Solvable potentials from below for a quadratic-plus-quartic potential on the line

(a) A particle on the line has H = −d²/dx² + V with V = x⁴/2 + x²/2 (ħ²/2m = 1). E₀ < E₁ < … are its levels among even states. Bound the first levels from below, each by its own solvable potential, and enclose the spacing E₁ − E₀.
(b) As in (a), with V = x⁴/2 + 2x².

Bounds are rounded outwards (lower ones down, upper ones up). Percentages and bounds on E₁ − E₀ come from the rounded numbers as printed.

(a) By symmetry all formulas are written for x > 0.

By the min–max principle, V ≥ V₀ + C everywhere puts each level at least C above the matching level of V₀. The best V₀ can differ for each n.

Level n = 0. The harmonic potential V₀ = x² has levels eₙ = 4n + 1. Since
  V − V₀ + 1/8 = x⁴/2 − x²/2 + 1/8 = (1/2)(x² − 1/2)² ≥ 0
min–max gives E₀ ≥ 1 − 1/8 = 7/8.

Level n = 1. The harmonic potential V₀ = 9x²/4 has levels eₙ = (3/2)(4n + 1). Since
  V − V₀ + 49/32 = x⁴/2 − 7x²/4 + 49/32 = (1/2)(x² − 7/4)² ≥ 0
min–max gives E₁ ≥ 15/2 − 49/32 = 191/32.

Level n = 2. The harmonic potential V₀ = 25x²/9 has levels eₙ = (5/3)(4n + 1). Since
  V − V₀ + 21/8 = x⁴/2 − 41x²/18 + 21/8 = (1/2)(x² − 41/18)² + 5/162 ≥ 0
min–max gives E₂ ≥ 15 − 21/8 = 99/8.

Upper bounds. The eigenvalues of H on any two-dimensional subspace, its Ritz values, lie above E₀ and E₁ in turn. Take φ = e^(−5x²/6) and the orthogonal χ = (x² − 3/10)φ. Matrix elements are taken as (g, Hh) = ∫(g′h′ + Vgh). Averaging over the normalized φ², ⟨xⁿ⁺²⟩/⟨xⁿ⟩ = 3(n + 1)/10, so ⟨x²⟩ = 3/10, ⟨x⁴⟩ = 27/100, ⟨x⁶⟩ = 81/200 and ⟨x⁸⟩ = 1701/2000. Then
  (φ, Hφ) = ⟨x⁴/2 + 59x²/18⟩ = 27/200 + 59/60 = 671/600
  (φ, Hχ) = ⟨x⁶/2 + 563x⁴/180 − 259x²/60⟩ = 81/400 + 1689/2000 − 259/200 = −31/125
  (χ, Hχ) = ⟨x⁸/2 + 134x⁶/45 − 5153x⁴/600 + 1259x²/200⟩ = 1701/4000 + 603/500 − 46377/20000 + 3777/2000 = 12009/10000
  ‖χ‖² = ⟨x⁴ − 3x²/5 + 9/100⟩ = 27/100 − 9/50 + 9/100 = 9/50
The Ritz values solve (E − 671/600)(E − 4003/600) = 1922/5625, so E₀ ≤ 779/200 − √((833/300)² + 1922/5625) < 1.06 and E₁ ≤ 779/200 + √((833/300)² + 1922/5625) < 6.74.

So 0.87 ≤ E₀ ≤ 1.06 and 5.96 ≤ E₁ ≤ 6.74, which gives 4.90 ≤ E₁ − E₀ ≤ 5.87. Numerically (not certified) the levels are 1.054, 6.679 and 14.044, so the lower bounds 0.87, 5.96 and 12.37 miss by 3.3%, 13% and 30% of the first spacing.

(b) Level n = 0. The harmonic potential V₀ = 9x²/4 has levels eₙ = (3/2)(4n + 1). Since
  V − V₀ + 1/32 = x⁴/2 − x²/4 + 1/32 = (1/2)(x² − 1/4)² ≥ 0
min–max gives E₀ ≥ 3/2 − 1/32 = 47/32.

Level n = 1. The harmonic potential V₀ = 49x²/16 has levels eₙ = (7/4)(4n + 1). Since
  V − V₀ + 17/30 = x⁴/2 − 17x²/16 + 17/30 = (1/2)(x² − 17/16)² + 17/7680 ≥ 0
min–max gives E₁ ≥ 35/4 − 17/30 = 491/60.

Level n = 2. The harmonic potential V₀ = 4x² has levels eₙ = 2(4n + 1). Since
  V − V₀ + 2 = x⁴/2 − 2x² + 2 = (1/2)(x² − 2)² ≥ 0
min–max gives E₂ ≥ 18 − 2 = 16.

Upper bounds. Take φ = e^(−x²) and the orthogonal χ = (x² − 1/4)φ. Averaging over the normalized φ², ⟨xⁿ⁺²⟩/⟨xⁿ⟩ = (n + 1)/4, so ⟨x²⟩ = 1/4, ⟨x⁴⟩ = 3/16, ⟨x⁶⟩ = 15/64 and ⟨x⁸⟩ = 105/256. Then
  (φ, Hφ) = ⟨x⁴/2 + 6x²⟩ = 3/32 + 3/2 = 51/32
  (φ, Hχ) = ⟨x⁶/2 + 47x⁴/8 − 11x²/2⟩ = 15/128 + 141/128 − 11/8 = −5/32
  (χ, Hχ) = ⟨x⁸/2 + 23x⁶/4 − 351x⁴/32 + 51x²/8⟩ = 105/512 + 345/256 − 1053/512 + 51/32 = 279/256
  ‖χ‖² = ⟨x⁴ − x²/2 + 1/16⟩ = 3/16 − 1/8 + 1/16 = 1/8
The Ritz values solve (E − 51/32)(E − 279/32) = 25/128, so E₀ ≤ 165/32 − √((57/16)² + 25/128) < 1.567 and E₁ ≤ 165/32 + √((57/16)² + 25/128) < 8.747.

So 1.468 ≤ E₀ ≤ 1.567 and 8.183 ≤ E₁ ≤ 8.747, which gives 6.616 ≤ E₁ − E₀ ≤ 7.279. Numerically (not certified) the levels are 1.5652, 8.7194 and 17.2003, so the lower bounds 1.468, 8.183 and 16.000 miss by 1.4%, 7.5% and 17% of the first spacing.